13 repelling beads joined by 16 springs

Classical beads a to m move in a plane. Each of the springs ab, ac, bc, bd, de, dh, dk, ef, eg, fg, hi, hj, ij, kl, km, lm has the energy r²/2, and each of the 78 pairs of beads adds −ln r, r being their distance. Springs can cross. Enclose the lowest energy E₀.

Bounds are rounded outwards (lower ones down, upper ones up), the best c down, and energies in other dimensions up. Unless stated otherwise, gaps come from the printed bounds.

For any w > 0, −ln r ≥ m(w) − wr²/2 with m = (1 + ln w)/2, and equality at w = 1/r². Giving each pair a weight w leaves Σ m(w) plus a quadratic form in the positions, with the matrix Ω = L − L(w), where L is the springs' graph Laplacian and L(w) that of the weights. So Ω ⪰ 0 proves E₀ ≥ Σ m(w).

Equal weights. The degrees are 2, 3, 2, 4, 3, 2, 2, 3, 2, 2, 3, 2, 2, and det(λ − L) = λ(λ − 3)⁴(λ² − 4λ + 1)³(λ² − 8λ + 13). Its lowest nonzero root, 0.26795, must cover the eigenvalue 13w of L(w), so w = 0.02061 (rounded down) and E₀ ≥ −112.40.

Paths. There are 16, 14, 24, 24 pairs at graph distances D = 1, 2, 3, 4. Try w = c/D². By Cauchy–Schwarz a pair's r² is at most D times the sum of r² along a shortest path, so it loads each spring there by c/D, shared equally among such paths. The loads, divided by c, are
bd de dh dk: 1 + 5/2 + 12/3 + 12/4 = 10.5
ab bc ef eg hi hj kl km: 1 + 1/2 + 3/3 + 6/4 = 4
ac fg ij lm: 1
Loads up to 1 keep Ω ⪰ 0, so c ≈ 0.09524. The unrounded c gives m ≈ −0.6757, −1.3688, −1.7743, −2.0620 and E₀ ≥ −122.05. Testing Ω directly allows c = 0.1665, for −100.26.

Free weights. E is convex in the Gram matrix of the beads, so its minimum in 12 dimensions is easy to find, and its unrounded distances give the best w, here rounded down.
pairs | D | r | w | m | r in 2D
ab bc ef eg hi hj kl km | 1 | 1.739 | 0.33 | −0.05433 | 1.75
ac fg ij lm | 1 | 0.895 | 1.24 | 0.60756 | 0.88
bd de dh dk | 1 | 3.557 | 0.079 | −0.76915 | 3.55
ad cd df dg di dj dl dm | 2 | 5.256 | 0.0361 | −1.16073 | 5.26
be bh bk eh ek hk | 2 | 5.808 | 0.0296 | −1.25999 | 5.03–7.11
ae ah ak bf bg bi bj bl bm ce ch ck ei ej el em fh fk gh gk hl hm ik jk | 3 | 7.259 | 0.0189 | −1.48430 | 6.10–8.81
af ag ai aj al am cf cg ci cj cl cm fi fj fl fm gi gj gl gm il im jl jm | 4 | 8.576 | 0.0135 | −1.65253 | 6.79–10.52
Ω has the diagonal 0.256, 2.059, 0.256, 3.395, 2.059, 0.256, 0.256, 2.059, 0.256, 0.256, 2.059, 0.256, 0.256, and exact elimination finds only the positive pivots 0.256, 0.307, 0.03, 0.671, 1.39, 0.009, 0.005, 1.04, 0.009, 0.004, 0.04, 0.008. So E₀ ≥ −93.22. Weights of 14 digits (0.02 s) give −93.04, and with the best of 150 descents in 2D,
−93.04 ≤ E₀ ≤ −91.50.

Relative to the spring energy, which the virial theorem fixes at 39, the gap is 54% with equal weights, 78% with paths, 22% with the best c and 3.9% with free weights. The relaxed optimum spans 7 dimensions (numerically), with Σx² = 90.0, 90.0, 90.0, 0.401, 0.401, 0.401, 0.401 along its principal axes. The trial has Σx² = 136, 136. Of the gap, from unrounded values, under 0.1% is the quadratic form Ω, and the tangents lose over 99.9%, led by the rows of af (47.7%), ae (41.1%) and be (11.1%). The best energies found in 1D (−77.29) and in 3D (−93.00) obey the same bound.